Six strictly correlated electrons in a three-dimensional harmonic dot

In continuous three-dimensional space, six electrons have the angle-averaged density ρ of oscillator orbitals of unit length, with four internal states. By radial nodes and angular momentum, the occupations are 4 in (0, 0) and 2 in (0, 1). Pairs at distance d repel with w = exp(−d/2)/d. V is the least mean repulsion of any plan, a joint distribution of the 6 positions with density ρ.

Bounds on V are rounded outwards (lower ones down, upper ones up), and percentages come from the printed numbers unless stated otherwise.

A first bound uses only ∫r²ρ = 4·1.5 + 2·2.5 = 11. As Σ_{i<j} d² = 6Σ|r_i|² − |Σr_i|², the mean d² of the 15 pairs is at most (2/5)·11 = 4.4, and since w is falling and convex in d², V is at least 15 times w at that d²: V ≥ 2.50.

Upper bounds. The mean number N(r) within r is 1, 2, … at r = 0.746, 0.997, 1.22, 1.45, 1.75. Cut ρ into 2400 thin shells of equal weight, deal them into 400 equally likely configurations, optimize each one's angles and rotate it at random. Placing electrons at N(r) = t, 1 + t, 2 + t, … for 0 < t < 1 gives V ≤ 3.3410, the zigzag t, 2 − t, 2 + t, 4 − t, 4 + t, … gives 3.2977, and annealing the deal gives 3.2916 (16 s).

Lower bounds. Suppose w ≥ g = u(r) + u(r′) + Σ_{l≤L} K_l(r, r′) P_l(cos θ) at all radii and mutual angles θ, where each kernel K_l is positive semidefinite. Summed over all pairs and self-pairs, its term is a sum of squared multipole moments, which average at least those of ρ (zero for l > 0). So V ≥ 5∫ρu + ½∬ρρK₀ − ½Σ∫ρK_l(r, r). A semidefinite program finds g in 18 radial splines, and interval arithmetic checks it everywhere, lowering it slightly where needed. Gaps to the best plan are relative to its repulsion:
L | unknowns | V ≥ | gap | time | g at r = r′ = 1.2
0 | 171 | 2.0922 | 36% | 6 s | 0.126
1 | 342 | 3.1884 | 3.1% | 6 s | 0.246 + 0.168 cos θ
2 | 513 | 3.2844 | 0.22% | 7 s | 0.284 + 0.223 cos θ + 0.064 P₂
3 | 684 | no gain | 0.22% | 8 s | 0.284 + 0.223 cos θ + 0.064 P₂
4 | 855 | no gain | 0.22% | 9 s | 0.284 + 0.222 cos θ + 0.064 P₂
Terms of g under 0.0005 in size are left out.

So 3.2844 ≤ V ≤ 3.2916. What follows is uncertified. In the best plan, multipole fluctuations account for 21% of the unrounded gap (l = 1), 22% (l = 2) and 2% (l = 3). The rest is any other l, w − g on the plan's pairs, and discretization.

The bound's derivative approximates the Kantorovich potential v = δV/δρ; a trap −v would balance the repulsion. The last three columns are averages over the best plan, for an electron at r and for the count within r:
r | N(r) | ρ | v − v(2.3) | outward force | distance to nearest neighbour | count's variance
0.41 | 0.19 | 0.64 | 1.56 | 0.77 | 1.3 | 0.16
0.61 | 0.59 | 0.56 | 1.39 | 0.95 | 1.4 | 0.24
0.78 | 1.12 | 0.47 | 1.22 | 1.0 | 1.4 | 0.11
0.92 | 1.67 | 0.40 | 1.07 | 1.0 | 1.4 | 0.22
1 | 2.01 | 0.35 | 0.990 | 1.1 | 1.4 | 0.15
1.2 | 2.92 | 0.25 | 0.786 | 1.0 | 1.4 | 0.44
1.3 | 3.37 | 0.21 | 0.689 | 0.95 | 1.5 | 0.60
1.4 | 3.80 | 0.17 | 0.597 | 0.90 | 1.5 | 0.54
1.5 | 4.19 | 0.13 | 0.511 | 0.84 | 1.5 | 0.20
1.7 | 4.85 | 0.078 | 0.354 | 0.73 | 1.7 | 0.51
1.9 | 5.33 | 0.043 | 0.218 | 0.63 | 1.8 | 0.25
2.3 | 5.82 | 0.010 | 0 | 0.46 | 2.1 | 0.15

How closely the rounded series for g follow w at r = r′ = 1.2 (rounded and not yet lowered, they can slightly exceed it):
θ | w | L = 1 | L = 2 | L = 4
15° | 2.729 | 0.408 | 0.557 | 0.556
30° | 1.180 | 0.391 | 0.517 | 0.516
45° | 0.688 | 0.365 | 0.458 | 0.457
60° | 0.457 | 0.330 | 0.388 | 0.387
75° | 0.330 | 0.289 | 0.316 | 0.316
90° | 0.252 | 0.246 | 0.252 | 0.252
105° | 0.203 | 0.203 | 0.201 | 0.201
120° | 0.170 | 0.162 | 0.165 | 0.165
150° | 0.135 | 0.101 | 0.131 | 0.132
180° | 0.125 | 0.078 | 0.125 | 0.126

Each program's dual is a relaxed pair distribution. In any plan 6 + 2⟨Σ_{i<j} P_l(cos θ)⟩ is a mean square, but these distributions need to keep it nonnegative only for l ≤ L:
l | L = 1 | L = 2 | L = 4 | plan
1 | 0.2 | 0.2 | 0.3 | 0.3
2 | −6 | 0.3 | 0.3 | 0.2
3 | 13 | 1.5 | 1.7 | 1.9
4 | 12 | 18 | 17 | 16
5 | −0.7 | −0.3 | 0.01 | 2.5
6 | 4 | 7 | 7 | 5

Some of the plan's configurations, as radii and angles from the outermost, with their repulsion before rounding:
1.5 at 0°, 1.5 at 90°, 1.4 at 89°, 1.4 at 168°, 0.98 at 95°, 0.33 at 79°: repulsion 3.35
1.8 at 0°, 1.8 at 94°, 1.2 at 87°, 1.2 at 172°, 0.93 at 89°, 0.48 at 70°: repulsion 3.32
2.0 at 0°, 1.8 at 97°, 1.2 at 87°, 1.1 at 174°, 0.88 at 84°, 0.58 at 67°: repulsion 3.29
2.3 at 0°, 1.5 at 95°, 1.3 at 89°, 1.0 at 176°, 0.83 at 77°, 0.65 at 65°: repulsion 3.26
2.5 at 0°, 1.4 at 92°, 1.4 at 91°, 1.0 at 179°, 0.77 at 72°, 0.72 at 68°: repulsion 3.24